Two bosons on a ring with two barriers

Two bosons (ħ = m = 1) move in the continuum on a ring of circumference 10, with −5 ≤ x ≤ 5, in the potential v(x) = 0.2χ[−3, −2] + χ[2, 3], where χ is 1 on its interval and 0 elsewhere. They have the softened dipolar repulsion w(r) = 1/(r² + 0.5625)^(3/2) along the chord r = (10/π)|sin(πΔx/10)|. E is the lowest level without flux. What does a flux Φ of half a quantum do?

Bounds, including those on w and one-particle levels, are rounded outwards (lower ones down, upper ones up). Tabulated gaps come from the printed numbers.

The lowest one-particle levels are:
Φ | orbital | free wavenumber | energy to first order in v | certified at least
0 | 1 | 0 | 0 + 0.120 | 0.068
0 | 2, 3 | ±(1/5)π | 0.197 + 0.120 ± 0.112 | 0.204, 0.382
0 | 4, 5 | ±(2/5)π | 0.790 + 0.120 ± 0.091 | 0.815, 1.011
½ | 1, 2 | ±(1/10)π | 0.049 + 0.120 ± 0.079 | 0.085, 0.155
Dropping w gives E ≥ 2 × 0.068 = 0.136, and w ≥ w(10/π) ≥ 0.028 raises that to 0.164.

A preliminary trial state gives E ≤ 0.3. Bazley's inequality w ≥ P[P(w + c)⁻¹P]⁻¹P − c holds for any projection P and shift c > 0. If P keeps the orbital products with energy under the cutoff 0.3 + c, all others stay at or above 0.3, and a finite matrix gives the bound. For the orbitals (1,1) alone, ⟨w⟩ ≈ 0.423 would become 1/4.552 − 0.1 ≈ 0.120 at c = 0.1. The cutoff 0.4 keeps (1,1) and (1,2), where 1/(w + 0.1) ≈ [[4.552, 0], [0, 2.750]]. From unrounded entries and orbital energies, H becomes [[0.256, 0], [0, 0.536]], which gives 0.256. The final trial state's main configurations in the first eight orbitals have these uncertified weights.
orbitals | energy | in that matrix's lowest state | in the final trial state
(1,1) | 2 × 0.068 = 0.136 | 1.0000 | 0.7286
(2,2) | 2 × 0.204 = 0.408 | left out | 0.2157
(1,3) | 0.068 + 0.382 = 0.450 | left out | 0.0347
(3,3) | 2 × 0.382 = 0.764 | left out | 0.0185
(2,4) | 0.204 + 0.815 = 1.019 | left out | 0.0008
(4,4) | 2 × 0.815 = 1.630 | left out | 0.0007
(5,5) | 2 × 1.011 = 2.022 | left out | 0.0004
all others | – | under 0.0005 | 0.0006

Rayleigh–Ritz gives upper bounds, and gaps are relative to w's effect, 0.155.
c | cutoff | states | lower | upper | gap | time
0.1 | 0.4 | 2 | 0.25 | 0.56 | 200% | 20 ms
0.7 | 1 | 7 | 0.2876 | 0.2945 | 4.5% | 30 ms
3 | 3.3 | 25 | 0.29042 | 0.29103 | 0.39% | 30 ms
10 | 10.3 | 86 | 0.290588 | 0.290607 | 0.012% | 40 ms
So 0.290588 ≤ E ≤ 0.290607. Even without w, the enclosures of the orbital energies would leave a gap of 5.3×10⁻⁶. The trial state has ⟨w⟩ ≈ 0.0694 and largest natural occupations 1.517, 0.433, 0.047, 0.001.

The same method encloses the other state.
state | bound without w | main orbitals and weight | lower | upper | minus E
lowest level at Φ = ½ | 0.170 | (1,1), 58% | 0.321128 | 0.321143 | [0.030521, 0.030555]
The flux raises the ground state by between 0.030521 and 0.030555.

Other repulsions give:
w | ground state at Φ = 0 | at Φ = ½ | shift
0.1/(r² + 0.5625)^(3/2) | [0.17280, 0.17282] | [0.21122, 0.21124] | [0.03840, 0.03844]
0.25/(r² + 0.5625)^(3/2) | [0.20980, 0.20981] | [0.24791, 0.24792] | [0.03810, 0.03812]
0.5/(r² + 0.5625)^(3/2) | [0.24717, 0.24719] | [0.28183, 0.28185] | [0.03464, 0.03468]
1.5/(r² + 0.5625)^(3/2) | [0.32149, 0.32151] | [0.35010, 0.35012] | [0.02859, 0.02863]